A ring of 24 squares around 1/4 of a flux quantum

· A B · · · ·
· C D E F G H
I J ○ ○ ○ K L
M N O ○ P Q R
S T U V W X ·

A flux f = 1/4 threads the hole ○, and the lettered unit squares are field-free, with Neumann walls. Bound the lowest eigenvalue λ₁ of the continuum magnetic Laplacian.

Bounds, including those on the difference between two levels, are rounded outwards (lower ones down, upper ones up). Gaps and that difference come from the printed bounds.

For an upper bound, let ψ have constant modulus, and let its phase change only across the strips from the hole to the outside: E, F and V of length 1; BD, IJ, KL, OU and PW of length 2; MNO and PQR of length 3. They cross at right angles in O and P, and add like resistors, to Σ1/length = 37/6, so λ₁ ≤ (π/2)²/(24×37/6) ≤ 0.0167.

From below, split ψ into its means on the squares and a remainder, which costs at least π². That gives 1/λ₁ ≤ 1/a + 1/π², where a is the lowest level of the squares' graph Laplacian, with the phase π/2 on UV. Less 0.00955, that matrix has these Gaussian pivots:

square | neighbours | diagonal | pivot
A | B C | 1.99045 | 1.990
B | A D | 1.99045 | 1.488
C | A D J | 2.99045 | 2.318
D | B C E | 2.99045 | 1.547
E | D F | 1.99045 | 1.344
F | E G | 1.99045 | 1.246
G | F H K | 2.99045 | 2.188
H | G L | 1.99045 | 1.533
I | J M | 1.99045 | 1.990
J | C I N | 2.99045 | 1.647
K | G L Q | 2.99045 | 2.387
L | H K R | 2.99045 | 1.624
M | I N S | 2.99045 | 2.333
N | J M O T | 3.99045 | 2.642
O | N U | 1.99045 | 1.612
P | Q W | 1.99045 | 1.990
Q | K P R X | 3.99045 | 2.882
R | L Q | 1.99045 | 0.750
S | M T | 1.99045 | 1.412
T | N S U | 2.99045 | 1.385
U | O T V | 2.99045 | 1.029
V | U W | 1.99045 | 1.019
W | P V X | 2.99045 | 1.340
X | Q W | 1.99045 | 6.9×10⁻⁵

All 24 are positive, so a > 0.00955 and λ₁ ≥ 0.00954. On Crouzeix–Raviart triangles of diameter h:

h | edges | Liu's bound | linear Ritz | gap/Ritz | time
1 | 161 | 0.0103 | 0.0127 | 19% | 20 ms
1/2 | 610 | 0.01091 | 0.01185 | 7.9% | 50 ms
1/4 | 2372 | 0.01117 | 0.01155 | 3.3% | 80 ms
1/8 | 9352 | 0.01128 | 0.01144 | 1.4% | 0.4 s

Given Liu's bound on a higher level, Lehmann–Goerisch with quartic elements encloses two.

f | graph bound | given | λ₁ | λ₂ | strips' bound
1/12 | 0.00105 | λ₃ ≥ 0.243 | 0.001272 to 0.001273 | 0.1256 to 0.1257 | π²/5328 ≤ 0.00186
1/6 | 0.00425 | λ₃ ≥ 0.259 | 0.005075 to 0.005076 | 0.1118 to 0.1120 | π²/1332 ≤ 0.00741
1/4 | 0.00954 | λ₃ ≥ 0.278 | 0.01135 to 0.01136 | 0.09487 to 0.09489 | π²/592 ≤ 0.0167
1/3 | 0.0167 | λ₃ ≥ 0.297 | 0.02001 to 0.02002 | 0.07739 to 0.07740 | π²/333 ≤ 0.0297
5/12 | 0.0258 | λ₃ ≥ 0.312 | 0.03073 to 0.03074 | 0.06102 to 0.06103 | 25π²/5328 ≤ 0.0464
1/2 | 0.0337 | λ₃ ≥ 0.317 | 0.03987 to 0.03988 | 0.04993 to 0.04995 | π²/148 ≤ 0.0667

At f = 1/2 they avoid crossing by 0.0100 to 0.0101, and the lower quartic state has these probabilities, in percent and uncertified:

  · 3.4 2.8   ·   ·   ·   ·
  · 4.0 2.4 0.6 0.1 0.9 1.5
6.6 5.8   ○   ○   ○ 1.9 2.0
7.2 7.1 7.1   ○ 4.0 3.1 2.7
7.7 7.5 7.0 5.9 4.7 4.0   ·